Ground-state bootstrap of coupled anharmonic modes

On the whole of ℝ³, with ħ = 1, H = ½(p_x² + p_y² + p_z²) + V and
  V = 2x² + x⁴ + 0.5y² + 0.25y⁴ + z⁴ − 0.25x²y² + 0.25xy² + 0.5y²z².
Bound the ground energy E₀ on both sides.

Bounds, including derived ones, are rounded outwards (lower ones down, upper ones up). Widths and growth factors come from the printed numbers, and keep two significant digits.

The ground state is invariant under z → −z and y → −y. The partial derivatives of V are
  V_x = 4x³ − 0.5xy² + 0.25y² + 4x
  V_y = −0.5x²y + y³ + yz² + 0.5xy + y
  V_z = y²z + 4z³
Stationarity, ⟨[H, O]⟩ = 0, gives
  O = xp_x: ⟨p_x²⟩ = 4⟨x⁴⟩ − 0.5⟨x²y²⟩ + 0.25⟨xy²⟩ + 4⟨x²⟩
  O = yp_y: ⟨p_y²⟩ = −0.5⟨x²y²⟩ + ⟨y⁴⟩ + ⟨y²z²⟩ + 0.5⟨xy²⟩ + ⟨y²⟩
  O = zp_z: ⟨p_z²⟩ = ⟨y²z²⟩ + 4⟨z⁴⟩
  O = p_x: 4⟨x³⟩ − 0.5⟨xy²⟩ + 0.25⟨y²⟩ + 4⟨x⟩ = 0
So E₀ = ⟨ε⟩, with ε = 3x⁴ − 0.75x²y² + 0.75y⁴ + 1.5y²z² + 3z⁴ + 0.625xy² + 4x² + y².

Every state has ⟨O†O⟩ ≥ 0, and the ground state also has ⟨O†[H, O]⟩ ≥ 0, as O cannot lower its energy. For O = ∂_x + W, with a polynomial W, these are ⟨P⟩ ≥ 0 and ⟨N⟩ ≥ 0, where
  P = xV_x + W² − W_x, N = ½V_xx − 2WV_x + 0.5|∇W|², and likewise in the other variables.

From below:
  O = ∂_x + 2.2x + 0.1y²: P₁ = 4x⁴ − 0.5x²y² + 0.01y⁴ + 0.69xy² + 8.84x² − 2.2
  O = ∂_y + 1.3y: P₂ = −0.5x²y² + y⁴ + y²z² + 0.5xy² + 2.69y² − 1.3
  O = ∂_z + 1.4z: P₃ = y²z² + 4z⁴ + 1.96z² − 1.4
  ε − 0.5P₁ − 0.5P₂ − 0.5P₃ = x⁴ − 0.25x²y² + 0.245y⁴ + 0.5y²z² + z⁴ + 0.03xy² − 0.42x² − 0.345y² − 0.98z² + 2.45
This equals 2.11 + Σ vᵀGv, where the positive pivots of G's Gaussian elimination show that it is a sum of squares:
  v = (z², y², x², 1), G = [1, 0.25, 0, −0.49; 0.25, 0.245, −0.14, −0.177; 0, −0.14, 1, −0.21; −0.49, −0.177, −0.21, 0.34], pivots ≈ 1.0, 0.18, 0.89, 0.013
  v = (xy, y), G = [0.03, 0.015; 0.015, 0.009], pivots ≈ 0.030, 0.0015
Hence E₀ ≥ 2.11.

From above:
  O = ∂_x + 2.7x: N₄ = −21.6x⁴ + 2.7x²y² − 1.35xy² − 15.6x² − 0.25y² + 5.645
  O = ∂_y + 1.7y: N₅ = 1.7x²y² − 3.4y⁴ − 3.4y²z² − 1.7xy² − 0.25x² − 1.9y² + 0.5z² + 0.25x + 1.945
  O = ∂_z + 2.6z: N₆ = −5.2y²z² − 20.8z⁴ + 0.5y² + 6z² + 3.38
  −ε − 0.2N₄ − 0.3N₅ − 0.2N₆ = 1.32x⁴ − 0.3x²y² + 0.27y⁴ + 0.56y²z² + 1.16z⁴ + 0.155xy² − 0.805x² − 0.48y² − 1.35z² − 0.075x − 2.3885
This equals −3.04 + vᵀGv:
  v = (z², y², x², x, 1), G = [1.16, 0.28, 0, 0, −0.675; 0.28, 0.27, −0.15, 0.0775, −0.24; 0, −0.15, 1.32, 0, −0.43; 0, 0.0775, 0, 0.055, −0.0375; −0.675, −0.24, −0.43, −0.0375, 0.6515], pivots ≈ 1.2, 0.20, 1.2, 0.023, 0.023
Hence E₀ ≤ 3.04.

Give weight 1 to x, y and z and weight 2 to each momentum. Both conditions, for all O up to a total weight, and stationarity, for products of two such O, form a semidefinite program in the moments. Its least and greatest ⟨H⟩ bound E₀, and its duals are checked exactly. The width between the bounds is relative to the zero-point energy, E₀ − min V ≈ 2.46.

constraints | free moments | lower | upper | width | seconds
⟨V⟩ with position moments only | 13 | −0.0001 | none | — | 0.04
weight 2, without ⟨O†[H, O]⟩ ≥ 0 | 12 | 2.13 | none | — | 0.05
weight 2 (13 operators) | 17 | 2.13 | 2.97 | 0.34 | 0.07
weight 3 (32 operators) | 45 | 2.4579 | 2.491 | 0.013 | 0.2
weight 4 (71 operators) | 85 | 2.460176 | 2.46058 | 1.6×10⁻⁴ | 1
weight 5 (140 operators) | 165 | 2.46018646 | 2.46018692 | 1.9×10⁻⁷ | 12

Trial states give E₀ ≤ 2.4618 (Hartree product) and E₀ ≤ 2.46018648 (24 oscillator states a variable). The bootstrap's upper bound passes the first at weight 4.

With constraints left out at weight 4, each bound's distance from the opposite end of the best interval, [2.46018646, 2.46018648], grows by the factor in brackets:

restriction | lower | upper
momenta appear in no product | 2.4532 (×670) | 2.96 (×1300)
no O above weight 2 mixes variables | 2.4575 (×260) | 2.4676 (×19)
no O above weight 2 mixes three variables | 2.460175 (×1.1) | 2.46059 (×1.0)
⟨O†[H, O]⟩ ≥ 0 only to weight 3, stationarity kept | 2.4579 (×220) | 2.491 (×78)
no O of weight 4 acts on z | 2.4585 (×160) | 2.482 (×55)

The same constraints bound other means. The further columns are uncertified.

mean of | certified at weight 4 | a loose optimum at weight 2, without ⟨O†[H, O]⟩ ≥ 0 | Hartree product state
x | [−0.01442, −0.01438] | −0.015 | −0.014
x² | [0.20255, 0.20261] | 0.23 | 0.20
y² | [0.34412, 0.34434] | 0.39 | 0.34
z² | [0.27584, 0.27650] | 0.37 | 0.28
x²y² | [0.07089, 0.07100] | 0.090 | 0.069
y²z² | [0.09133, 0.09173] | 0.14 | 0.095
x²z² | [0.05582, 0.05603] | 0.084 | 0.056
x⁴ | [0.11715, 0.11723] | 0.053 | 0.12
p_x² | [1.24126, 1.24138] | 1.09 | 1.24

The covariance of x² and y² is in [0.00112, 0.00130], so they are correlated. O = y − 0.03xy + 0.01x²y − 0.04y³ − 0.03yz² has zero mean, ⟨O[H, O]⟩ ≤ 0.4561 and ⟨O²⟩ ≥ 0.3147, so E₁ − E₀ ≤ 1.450 (diagonalization gives 1.448). The variance of y is at least 0.344, so the dipole sum rule makes its polarizability at least 4 × 0.344² ≥ 0.473.